O(3) quantum rotors on the triangular bilayer

Each site of the infinite triangular bilayer (one layer directly above the other) has a unit vector n with 3 components, whose squared angular momentum L² has levels l(l + 1). A site has 6 in-plane bonds and 1 interlayer bond.
H = ½ Σ L_i² − 3 Σ_in-plane n_i·n_j − 6 Σ_interlayer n_i·n_j.
Bound the ground-state energy per site, e.

Bounds are rounded outwards (lower ones down, upper ones up). Gaps come from the printed bounds.

Write the coupling as −12n·γn, where the matrix γ has 1/8 on in-plane bonds and 1/4 on interlayer bonds. Then −1 ≤ γ ≤ 1, and dropping L² gives e ≥ −12. Next give each bond the share |γ_ij| of its ends' kinetic energy. Its ground state is rotation invariant, and there it is |γ_ij| times the pendulum L² − 24 cos θ, with cos θ = n_i·n_j, which is tridiagonal on the zonal harmonics C_l, since cos θ C_l = ((l + 1)C_(l+1) + l C_(l−1))/(2l + 1). Its off-diagonal entries are negative, so putting any positive numbers in place of the C_l bounds it by the least ratio of a row's value to its C_l. Successive ratios C_l/C_(l−1) = 0.733, 0.542, 0.407, 0.311, 0.246, 0.238, 1, 1, … give at least −17.6. The shares add up to ½ per site, so e ≥ −8.800.

Completing a square gives L_i² ≥ div F_i − F_i² for any tangent field F_i. For a matrix B = b(γ), let F_i be the part of (Bn)_i tangent to the sphere, and s = n_i·(Bn)_i. Then L_i² ≥ 2(B_ii − s) + s² − (Bn)_i², and s² − 2s ≥ −1. What is left of H is a quadratic form in unit vectors, which its extreme eigenvalue bounds, so
e ≥ tr b − 1/2 − ½ max(b² + 24γ),
with the trace taken per site and the maximum over −1 ≤ γ ≤ 1. Closed walks, with steps u = 1/8 and v = 1/4, give tr γ² = 6u² + v² = 5/32, tr γ³ = 12u³ = 3/128, tr γ⁴ = 90u⁴ + 36u²v² + v⁴ = 125/2048, tr γ⁵ = 360u⁵ + 120u³v² = 105/4096 and tr γ⁶ = 2040u⁶ + 1350u⁴v² + 90u²v⁴ + v⁶ = 559/16384, while tr γ = 0.
b = 3.75 − 3.2γ has tr b = 3.75 and b² + 24γ = 14.0625 + 10.24γ² ≤ 24.303, so e ≥ −8.902.
b = 4.87 − 2.85γ − 1.86γ² has tr b ≈ 4.57938 and b² + 24γ = 23.7169 − 3.759γ − 9.9939γ² + 10.602γ³ + 3.4596γ⁴ ≤ 24.026, so e ≥ −7.934.
b = 4.9 − 2.48γ − 1.38γ² − 0.92γ³ has tr b ≈ 4.66281 and b² + 24γ = 24.01 − 0.304γ − 7.3736γ² − 2.1712γ³ + 6.4676γ⁴ + 2.5392γ⁵ + 0.8464γ⁶ ≤ 24.015, so e ≥ −7.845.
The spherical model's b = √(24 − 24γ) has tr b ≥ 4.7674 by Gauss quadrature, so e ≥ −7.733, which is the spin-wave energy less 1/2.

From above, independent rotors with |ψ|² = exp(κ cos θ) have ⟨cos θ⟩ = m(κ) = coth κ − 1/κ and energy ¼κm − 12m². At κ = 9.2, m = 0.891304 and e ≤ −7.483.

The table collects the lower bounds, by the degree of b. Gaps to −7.483 are relative to the best trial state's zero-point energy, −7.483 + 12 = 4.517.
method | e ≥ | gap | seconds
single bonds | −8.800 | 29% | –
degree 1 | −8.902 | 31% | 0.005
degree 2 | −7.934 | 10% | 0.008
degree 3 | −7.845 | 8.0% | 0.01
degree 5 | −7.764 | 6.2% | 0.02
degree 8 | −7.741 | 5.7% | 0.08
square root | −7.733 | 5.5% | 0.2
So −7.733 ≤ e ≤ −7.483. Second-order perturbation theory gives −(3 × 9 + 1/2 × 36)/6 ≈ −7.500, which isn't excluded. Spin waves give −12 + 4.767 ≈ −7.23, above a trial state.

With the coupling scaled, and the better lower bound's gap relative to the size of the upper bound:
factor | e ≥ (bonds) | e ≥ (square root) | e ≤ | state | gap
1/8 | −0.548 | −0.315 | −0.181 | product | 74%
1/4 | −1.531 | −1.117 | −0.943 | product | 18%
1/2 | −3.811 | −3.129 | −2.921 | product | 7.1%
2 | −19.37 | −17.76 | −17.44 | product | 1.8%
4 | −41.39 | −38.97 | −38.58 | product | 1.0%
16 | −178.48 | −173.44 | −172.78 | product | 0.38%